One hole at infinite repulsion on a graph of six sites and eight bonds

Five electrons, at most one to a site, move with the hopping T for each spin, whose one-particle matrix is also called T. For this Hamiltonian H, enclose the lowest eigenvalue E₀, and compare it with the fully polarized states, for
  (a) T = (c₁†c₂ + c₁†c₃ + c₂†c₃ + 2c₂†c₄ + 3c₃†c₄ + 3c₃†c₅ + 3c₄†c₅ + 3c₄†c₆ + h.c.)
  (b) T = (c₁†c₂ + 3c₁†c₃ + 2c₂†c₃ + 3c₂†c₄ + c₃†c₄ + c₃†c₅ + 2c₄†c₅ + 2c₄†c₆ + h.c.)
  (c) T = (c₁†c₂ + 2c₁†c₃ + c₂†c₃ + c₂†c₄ + c₃†c₄ + c₃†c₅ + c₄†c₅ + 2c₄†c₆ + h.c.)
  (d) T = (3c₁†c₂ + c₁†c₃ + c₂†c₃ + c₂†c₄ + 3c₃†c₄ + c₃†c₅ + c₄†c₅ + c₄†c₆ + h.c.)

Bounds are rounded outwards (lower ones down, upper ones up). Percentages come from the rounded numbers as printed.

(a) Split a state by the hole's site. Each hop maps one part unitarily onto another, so by Cauchy–Schwarz the energy is at least that of one particle whose amplitudes are the parts' norms, with every hopping negative (Nagaoka). For a positive vector, the least ratio of image to vector bounds that matrix from below. The negative hoppings map (4, 9, 18, 21, 17, 9) to (−27, −64, −127, −150, −117, −63), so E₀ ≥ −50/7 ≥ −7.1429.

Among polarized electrons the hole moves with −T. Here −T already has only negative hoppings, so a polarized state is a ground state. The amplitudes (2, 4, 8, 9, 7, 4) go to (−12, −28, −54, −65, −51, −27), and ⟨H⟩ = −1618/230 = −809/115 ≤ −7.0347.

Hence −7.1429 ≤ E₀ ≤ −7.0347, a gap of 1.5% of the trial energy's depth below the spectrum's mean (at 0). Numerically (uncertified) E₀ ≈ −7.0434, so the lower bound has 92% of the slack.

(b) The negative hoppings map (16, 23, 23, 23, 12, 8) to (−92, −131, −129, −132, −69, −46), so E₀ ≥ −23/4 = −5.75.

Here −T already has only negative hoppings, so a polarized state is a ground state. The amplitudes (4, 6, 6, 6, 3, 2) go to (−24, −34, −33, −34, −18, −12), and ⟨H⟩ = −780/137 ≤ −5.6934.

Hence −5.75 ≤ E₀ ≤ −5.6934, a gap of 0.99% of the trial energy's depth below the spectrum's mean (at 0). Numerically E₀ ≈ −5.6972, so the lower bound has 93% of the slack.

(c) The negative hoppings map (19, 18, 25, 22, 13, 12) to (−68, −66, −91, −80, −47, −44), so E₀ ≥ −11/3 ≥ −3.6667.

Here −T already has only negative hoppings, so a polarized state is a ground state. The amplitudes (6, 6, 8, 7, 4, 4) go to (−22, −21, −29, −26, −15, −14), and ⟨H⟩ = −788/217 ≤ −3.6313.

Hence −3.6667 ≤ E₀ ≤ −3.6313, a gap of 0.97% of the trial energy's depth below the spectrum's mean (at 0). Numerically E₀ ≈ −3.6329, so the lower bound has 95% of the slack.

(d) The negative hoppings map (19, 22, 25, 23, 10, 5) to (−91, −105, −120, −112, −48, −23), so E₀ ≥ −112/23 ≥ −4.8696.

Here −T already has only negative hoppings, so a polarized state is a ground state. The amplitudes (6, 7, 8, 7, 3, 1) go to (−29, −33, −37, −35, −15, −7), and ⟨H⟩ = −998/208 = −499/104 ≤ −4.7980.

Hence −4.8696 ≤ E₀ ≤ −4.7980, a gap of 1.5% of the trial energy's depth below the spectrum's mean (at 0). Numerically E₀ ≈ −4.8073, so the lower bound has 87% of the slack.